Order of two Bloch levels at Γ in a tetragonal lattice with space group P4₃2₁2

A particle in the infinite continuum has H = −∇² + V, with

V = −0.5 C₁ + 0.3 C₂
C₁ = sin(x + y) cos z + sin(x − y) sin z
C₂ = sin(2x + y) sin z − sin(2x − y) cos z − sin(x + 2y) sin z + sin(x − 2y) cos z

The coordinates are the phases bᵢ·r of the cell's reciprocal basis, so ∇² = ∂x² + ∂y² + 0.75∂z², with energies in units of ħ²b₁²/2m. Reciprocal vectors G = (h, j, l) have integer entries, and |G|² = h² + j² + 0.75l².

At Bloch vector k = (0, 0, 0), sector A is odd under (x, y, z) → (−y, −x, −z + π) and (x + π, −y + π, −z + π/2). Sector B is odd under (−y + π, x + π, z + 3π/2) and (x + π, −y + π, −z + π/2). Bound their lowest levels, E_A and E_B, and Δ = E_B − E_A.

Bounds are rounded outwards (lower ones down, upper ones up), and each term in a sum's upper bound is rounded up. Percentages and bounds on Δ come from the printed numbers.

Term by term V ≥ −(0.5×2 + 0.3×4) = −2.2, and subdividing the cell proves V ≥ v = −0.965.

Sector A has symmetrized waves of kinetic energy 1, 1.75, 2.75, …, of which seven are needed.

function | kinetic energy t | mean square
f₁ = cos x − cos y | 1 | 1
f₂ = sin x cos z + sin x sin z − sin y cos z + sin y sin z | 1.75 | 1
f₃ = sin(x + y) sin z − sin(x − y) cos z | 2.75 | 1/2
f₄ = sin 2x cos z − sin 2x sin z − sin 2y cos z − sin 2y sin z | 4.75 | 1
f₅ = sin(2x + y) cos z + sin(2x − y) sin z − sin(x + 2y) cos z − sin(x − 2y) sin z | 5.75 | 1
f₆ = sin(2x + 2y) sin z − sin(2x − 2y) cos z | 8.75 | 1/2
f₇ = sin(3x + y) sin z − sin(3x − y) cos z + sin(x + 3y) sin z − sin(x − 3y) cos z | 10.75 | 1

C₁f₁ = −(1/2) f₂ + (1/2) f₅
C₂f₁ = f₃ + (1/2) f₄ − f₆ + (1/2) f₇
Vf₁ = 0.25 f₂ + 0.3 f₃ + 0.15 f₄ − 0.25 f₅ − 0.3 f₆ + 0.15 f₇

So f₁ has energy θ = 1, and squared couplings (after normalization) w₂ = 0.25² = 0.0625, w₃ = 0.3²/2 = 0.045, w₄ = 0.15² = 0.0225, w₅ = 0.25² = 0.0625, w₆ = 0.3²/2 = 0.045 and w₇ = 0.15² = 0.0225. W = V − v is nonnegative with mean 0.965 in f₁, so Cauchy–Schwarz gives W ≥ |Wf₁⟩⟨Wf₁|/⟨f₁, Wf₁⟩ (Aronszajn). This rank-one term lifts the lowest level of −∇² + v from 0.035 to at least E, for any E between that and the next level, 0.785, at which Σ w/(t + v − E) ≤ 0.965²/(E − 0.035) − 0.965. At E = 0.65 the left side is 0.0625/0.135 + 0.045/1.135 + 0.0225/3.135 + 0.0625/4.135 + 0.045/7.135 + 0.0225/9.135 ≤ 0.463 + 0.040 + 0.008 + 0.016 + 0.007 + 0.003 = 0.537 and the right is at least 0.549, so E_A ≥ 0.65. V averages 0 in f₂, so f₁ + u f₂ has energy (1 + 0.5 u + 1.75 u²)/(1 + u²), and u = −0.3 gives E_A ≤ 0.93.

Sector B starts at t = 1, 1.75, 2, …, of which five are needed.

function | t | mean square
g₁ = cos x + cos y | 1 | 1
g₂ = sin x cos z + sin x sin z + sin y cos z − sin y sin z | 1.75 | 1
g₃ = sin 2x cos z − sin 2x sin z + sin 2y cos z + sin 2y sin z | 4.75 | 1
g₄ = sin(2x + y) cos z + sin(2x − y) sin z + sin(x + 2y) cos z + sin(x − 2y) sin z | 5.75 | 1
g₅ = sin(3x + y) sin z − sin(3x − y) cos z − sin(x + 3y) sin z + sin(x − 3y) cos z | 10.75 | 1

C₁g₁ = (1/2) g₂ + (1/2) g₄
C₂g₁ = −(1/2) g₃ + (1/2) g₅
Vg₁ = −0.25 g₂ − 0.15 g₃ − 0.25 g₄ + 0.15 g₅

Here θ = 1, and w₂ = 0.25² = 0.0625, w₃ = 0.15² = 0.0225, w₄ = 0.25² = 0.0625 and w₅ = 0.15² = 0.0225. Now W has mean 0.965, and E = 0.65 lies between 0.035 and 0.785. The sum is 0.0625/0.135 + 0.0225/3.135 + 0.0625/4.135 + 0.0225/9.135 ≤ 0.463 + 0.008 + 0.016 + 0.003 = 0.490, against 0.965²/0.615 − 0.965 ≥ 0.549, so E_B ≥ 0.65. V averages 0 in g₂, so g₁ + u g₂ has energy (1 − 0.5 u + 1.75 u²)/(1 + u²), and u = 0.3 gives E_B ≤ 0.93.

So far −0.28 ≤ Δ ≤ 0.28, which leaves the order open. Now let P project on a sector's n functions of least kinetic energy, listed above or not. Ritz's upper bound ignores the rest. Schur's lower bound keeps the couplings to them, but lowers V to −0.965 among them. Aronszajn's lowers W = V + 0.965 ≥ 0 to WP(PWP)⁻¹PW, and also bounds the second level, which Temple's inequality needs.

sector | n | Ritz (upper) | Schur | Aronszajn | Temple | (upper − best lower)/splitting | time
A | 1 | 1.00 | 0.59 | 0.65 | −1.49 | 1446% | 4 ms
A | 3 | 0.902 | 0.868 | 0.870 | 0.724 | 132% | 4 ms
A | 7 | 0.896 | 0.871 | 0.872 | 0.752 | 99% | 5 ms
A | 16 | 0.8777 | 0.8747 | 0.8748 | 0.8489 | 12% | 6 ms
A | 38 | 0.875079 | 0.875061 | 0.875061 | 0.874730 | 0.074% | 9 ms
A | 84 | 0.87506301 | 0.87506217 | 0.87506217 | 0.87503870 | 0.0035% | 20 ms
A | 186 | 0.87506221 | 0.87506220 | 0.87506219 | 0.87506218 | 4.1×10⁻⁵% | 67 ms
B | 1 | 1.00 | 0.61 | 0.66 | −3.86 | 1404% | 4 ms
B | 3 | 0.923 | 0.893 | 0.894 | 0.772 | 120% | 4 ms
B | 7 | 0.916 | 0.895 | 0.896 | 0.799 | 83% | 5 ms
B | 16 | 0.9018 | 0.8990 | 0.8990 | 0.8714 | 12% | 5 ms
B | 36 | 0.899291 | 0.899273 | 0.899274 | 0.898951 | 0.070% | 8 ms
B | 81 | 0.89927513 | 0.89927477 | 0.89927477 | 0.89926335 | 0.0015% | 18 ms

Hence 0.02421256 ≤ Δ ≤ 0.02421293, and A is lower. Among all the levels at this k (uncertified), E_A is band 4 and E_B is band 7.

First-order perturbation theory gives Δ = 0, missing the splitting. Second order gives 1 − 0.0625/0.75 − 0.045/1.75 − 0.0225/3.75 − 0.0625/4.75 − 0.045/7.75 − 0.0225/9.75 ≈ 0.8637 for A, which is provably too low, by about 47% of |Δ|. For B it gives 1 − 0.0625/0.75 − 0.0225/3.75 − 0.0625/4.75 − 0.0225/9.75 ≈ 0.8952, which is provably too low, by about 17% of |Δ|.

Against E_B ≈ 0.89927, at n = 7 the Ritz value, 0.91554, is 0.01627 too high and the Schur bound, 0.89572, is 0.00355 too low. The omitted part of the state has mean kinetic energy 6.2 and mean potential −0.05 (uncertified), where the bound assumes −0.965. Giving every omitted function the least of their kinetic energies, 5, makes the Schur bound 0.88641, which multiplies its error by 3.6. Using the floor −2.2 instead makes the Schur bound 0.88733, which multiplies its error by 3.4.